22 particles with the Coulomb repulsion 1/r in a periodic 2D cell

22 identical classical particles lie in a periodic cell of area 22, which is a square. They and their images interact by v(r) = 1/r, in a uniform neutralizing background. Enclose e₀, the least value of the energy per particle e.

Bounds, including those on the frustration, are rounded outwards (lower ones down, upper ones up) after allowing for numerical error, which can move even a round value. Gaps come from the printed bounds.

The edges are 4.69, 4.69, and the wave exp(2πik·x) with indices (n₁ n₂) has k² = q/22, where q = n₁² + n₂². Take Ewald's split v = s + w with s = erfc(√π r)/r, and let a hat denote the Fourier transform. Then e = b + ½ Σ s(r) + ½ Σ m ŵ(k). The first sum is over a particle's partners and images, averaged over particles, and the second over k ≠ 0, with m = |Σ exp(2πik·x)|²/484. The constant is b = [−ŝ(0) − w(0)]/2 = −2. Both sums are nonnegative, so e₀ ≥ −2.0001.

A Bravais lattice fits if its reciprocal basis has integer indices with determinant ±22. The best found are:
basis | q | first three r (partners) | ½ Σ s | ½ Σ m ŵ | e, at most
(4 −2) (1 5) | 20, 26 | 0.953 (2), 1.087 (2), 1.243 (2) | 0.025091 | 0.025091 | −1.94981
(4 2) (3 −4) | 20, 25 | 0.953 (2), 1.066 (2), 1.297 (2) | 0.0257 | 0.0257 | −1.9486
(1 4) (5 −2) | 17, 29 | 0.879 (2), 1.148 (2), 1.348 (2) | 0.0355 | 0.0355 | −1.9290
(3 2) (2 −6) | 13, 40 | 0.769 (2), 1.348 (2), 1.365 (2) | 0.0713 | 0.0713 | −1.857
The best of 304 numerical descents is lower by 0.00331. A particle's nearest partners average 0.36 at 0.96, 1.45 at 0.98–1.01, 1.09 at 1.02–1.07, 1.45 at 1.08–1.12, 0.091 at 1.14 and 0.73 at 1.16–1.18, and its verified energy gives e₀ ≤ −1.95312.

Following Delsarte and Yudin, move a function g(x) = Σ g_k cos(2πk·x)/22 from the first sum to the second. Both stay nonnegative if g lies below s summed over images and g_k ≥ −ŵ(k), and the bound rises by [g₀ − g(0)]/2. Linear programs find g, and Taylor bounds on boxes prove the inequality. Gaps are relative to the 0.0469 between b and the upper bound. Unused waves have g_k = 0, so their ½ Σ m ŵ is dropped, which is listed for the best trial on the same scale. The relaxed (dual) optimum can give an unused wave an impossible m ≤ −0.002, and the first with k² < 5.5 is named.
q up to | waves | lower bound | gap | dropped | violated | seconds
5 | 20 | −1.9962 | 92% | 50% | m(2 2) = −0.76 | 0.1
13 | 44 | −1.9819 | 61% | 47% | m(4 1) = −0.15 | 0.07
20 | 68 | −1.9807 | 59% | 31% | m(5 0) = −0.073 | 0.08
49 | 148 | −1.96041 | 16% | under 0.1% | m(6 4) = −0.15 | 0.1
73 | 232 | −1.95973 | 14% | under 0.1% | m(7 5) = −0.094 | 0.4
109 | 348 | −1.95970 | 14% | under 0.1% | m(10 4) = −0.014 | 0.2
So −1.95970 ≤ e₀ ≤ −1.95312.

Some waves of the best certificate, with m averaged over those related by symmetry (uncertified; 0 means zero within the solvers' tolerance):
indices | number | q | k | ŵ | ŵ + g_k | m, relaxed | m, trial
(1 0) | 4 | 1 | 0.213 | 2.78 | 2.78 | 0 | 1×10⁻⁵
(1 1) | 4 | 2 | 0.302 | 1.49 | 1.48 | 0 | 0.0001
(2 0) | 4 | 4 | 0.426 | 0.669 | 0.646 | 0 | 3×10⁻⁶
(2 1) | 8 | 5 | 0.477 | 0.487 | 0.460 | 0 | 0.0002
(2 2) | 4 | 8 | 0.603 | 0.217 | 0.183 | 0 | 0.00060
(3 0) | 4 | 9 | 0.640 | 0.170 | 0.136 | 0 | 2×10⁻⁵
(3 1) | 8 | 10 | 0.674 | 0.135 | 0.101 | 0 | 0.0001
(3 2) | 8 | 13 | 0.769 | 0.0702 | 0.0389 | 0 | 0.0033
(4 0) | 4 | 16 | 0.853 | 0.0382 | 0.0136 | 0 | 0.0015
(4 1) | 8 | 17 | 0.879 | 0.0314 | 0.00762 | 0 | 0.0085
(3 3) | 4 | 18 | 0.905 | 0.0258 | 0.00469 | 0 | 0.036
(4 2) | 8 | 20 | 0.953 | 0.0177 | 0 | 0.031 | 0.062
(4 3) | 8 | 25 | 1.066 | 0.00707 | 0 | 0.31 | 0.26
(5 0) | 4 | 25 | 1.066 | 0.00707 | 0 | 0.14 | 0.12
(5 1) | 8 | 26 | 1.087 | 0.00592 | 0 | 0.27 | 0.15
(5 2) | 8 | 29 | 1.148 | 0.00349 | 0 | 0.080 | 0.12
(4 4) | 4 | 32 | 1.206 | 0.00207 | 0.0015 | 0 | 0.015
(5 3) | 8 | 34 | 1.243 | 0.00147 | 0.0019 | 0 | 0.0068
(6 0) | 4 | 36 | 1.279 | 0.00105 | 0.0029 | 0 | 0.030
(6 1) | 8 | 37 | 1.297 | 0.000888 | 0.0030 | 0 | 0.029
Over all waves, and from unrounded values, the trial's ½ Σ (ŵ + g_k) m is 52% of the gap, with 8% from (3 2), and its pairs' s − g is the rest.

The infinite triangular crystal has e = −1.960516. This cell provably frustrates it, by between 0.00081 and 0.0074 per particle.